Casimir bounds for Mn₁₃ as a pair of 6-rings joined through a linking site

Sites 1, 3, 4, 5, 7, 9, 10, 11, 13 are Mn⁴⁺ (s = 3/2); sites 2, 6, 8, 12 are Mn³⁺ (s = 2). H = Σ J Sᵢ·Sⱼ over 14 bonds (model values, cm⁻¹):
J = 30 on 1–2, 1–6, 1–13, 2–3, 3–4, 4–5, 5–6, 7–8, 7–12, 7–13, 8–9, 9–10, 10–11, 11–12
Bound E₀, the lowest of its 1.6×10⁸ energies, by splitting H into solvable pieces.

Bounds are rounded outwards (lower ones down, upper ones up). Gaps, the slack and its shares come from the printed numbers.

If H is a sum of pieces, E₀ is at least the sum of their lowest eigenvalues. S(A) sums the spins on the sites A, so S(A)² = Σ s(s+1) + 2Σ Sᵢ·Sⱼ. Two such spins of sizes a and b, coupled to c (written a ⊗ b → c), have S(A)·S(B) = [c(c+1) − a(a+1) − b(b+1)]/2. Images are under the 8 symmetries generated by (8 12)(9 11), (2 6)(3 5) and (1 7)(2 8)(3 9)(4 10)(5 11)(6 12).

Minimizing each bond, E₀ ≥ −8×30×(3/2)×(2 + 1) − 6×30×(3/2)×(3/2 + 1) = −1755. That would need S₁·S(2,6,13) = −2×4.5 − 3.75 = −12.75, below its minimum −9.75.

A star is a site with some of its neighbours. A linear program shares the couplings among stars:
  30 S₁·S(2,6,13) ≥ −30×(3/2)×(11/2 + 1) = −292.5; likewise S₇·S(8,12,13)
  30 S₃·S(2,4) ≥ −30×(3/2)×(7/2 + 1) = −202.5; likewise S₅·S(4,6), S₉·S(8,10) and S₁₁·S(10,12)
So E₀ ≥ −2×292.5 − 4×202.5 = −1395.

Any state's mean energy bounds E₀ from above. A collinear state with 2, 4, 6, 8, 10, 12, 13 down satisfies every bond and gives −8×90 − 6×67.5 = −1125. In a coupled state Sᵢ acts as gᵢS(A) (projection theorem), with g = 1 at first. Joining A to B adds the energy K times the product S(A)·S(B), where K = Σ J gᵢgⱼ over the bonds between them:
  Align S(4,6) to 7/2: g = 3/7 for s = 3/2 and 4/7 for s = 2.
  Align S(8,10) to 7/2: g = 3/7 for s = 3/2 and 4/7 for s = 2.
  S(4,6) with S₅, 7/2 ⊗ 3/2 → 2: product (6 − 15.75 − 3.75)/2 = −6.75, K = 30×(3/7) + 30×(4/7) = 30, energy −202.5; g scales by (15.75 − 6.75)/6 = 3/2 and −1/2.
  S₂ with S(4,5,6), 2 ⊗ 2 → 4: product (20 − 6 − 6)/2 = 4, K = 0, energy 0; g scales by 1/2 and 1/2.
  S(2,4,5,6) with S₃, 4 ⊗ 3/2 → 5/2: product (8.75 − 20 − 3.75)/2 = −7.5, K = 30×(1/2) + 30×(9/28) = 345/14, energy −5175/28; g scales by (20 − 7.5)/8.75 = 10/7 and −3/7.
  S(2…6) with S₁₃, 5/2 ⊗ 3/2 → 4: product (20 − 8.75 − 3.75)/2 = 3.75, K = 0, energy 0; g scales by (8.75 + 3.75)/20 = 5/8 and 3/8.
  S₁ with S(2…6,13), 3/2 ⊗ 4 → 5/2: product (8.75 − 3.75 − 20)/2 = −7.5, K = 30×(25/56) + 30×(75/196) + 30×(3/8) = 1770/49, energy −13275/49; g scales by (3.75 − 7.5)/8.75 = −3/7 and 10/7.
  S(8,10) with S₉, 7/2 ⊗ 3/2 → 2: product (6 − 15.75 − 3.75)/2 = −6.75, K = 30×(4/7) + 30×(3/7) = 30, energy −202.5; g scales by (15.75 − 6.75)/6 = 3/2 and −1/2.
  S(8,9,10) with S₁₂, 2 ⊗ 2 → 4: product (20 − 6 − 6)/2 = 4, K = 0, energy 0; g scales by 1/2 and 1/2.
  S(8,9,10,12) with S₁₁, 4 ⊗ 3/2 → 5/2: product (8.75 − 20 − 3.75)/2 = −7.5, K = 30×(9/28) + 30×(1/2) = 345/14, energy −5175/28; g scales by (20 − 7.5)/8.75 = 10/7 and −3/7.
  S(1…6,13) with S(8…12), 5/2 ⊗ 5/2 → 5: product (30 − 8.75 − 8.75)/2 = 6.25, K = 0, energy 0; g scales by 1/2 and 1/2.
  S(1…6,8…13) with S₇, 5 ⊗ 3/2 → 7/2: product (15.75 − 30 − 3.75)/2 = −9, K = 30×(15/49) + 30×(5/14) + 30×(15/56) = 5475/196, energy −49275/196.
So E₀ ≤ −2×202.5 − 2×5175/28 − 13275/49 − 49275/196 = −36315/28, with S = 7/2.

method | certified E₀ | relative gap to −1351.5
14 bonds | ≥ −1755.0 | 30%
+ 19 stars | ≥ −1395.0 | 3.2%
+ mixtures of S(A)², S(B)², S(A)·S(B) on pairs, ≤ 6 connected sites, stars or bicliques (0.1 s) | ≥ −1395.0 | 3.2%
SDP, ⟨O†O⟩ ≥ 0 for O linear in the spins (23 moments, <0.1 s) | ≥ −1813.5 | 34%
SDP, O quadratic (632 moments, 0.5 s) | ≥ −1356.8 | 0.39%
collinear | ≤ −1125.0 | 17%
coupled | ≤ −1296.9 | 4.0%
matrix-product state (80 multiplets kept, S = 7/2, 1 s) | ≤ −1351.5 | 0

Uncertified ⟨Sᵢ·Sⱼ⟩, averaged over images, in the matrix-product state (coupled state in brackets): −3.45 (−3.05) on 1–2, −2.52 (−2.61) on 1–13, −3.78 (−3.80) on 2–3, −2.78 (−2.65) on 3–4. The last split's slack, −1351.5 + 1395 = 43.5, divides among its pieces by how far their means in that state (from unrounded correlations) exceed their minima:
piece | mean | minimum | share with images
30 S₃·S(2,4) | −196.7 | −202.5 | 53%
30 S₁·S(2,6,13) | −282.4 | −292.5 | 46%
Rounding makes the shares total 99%.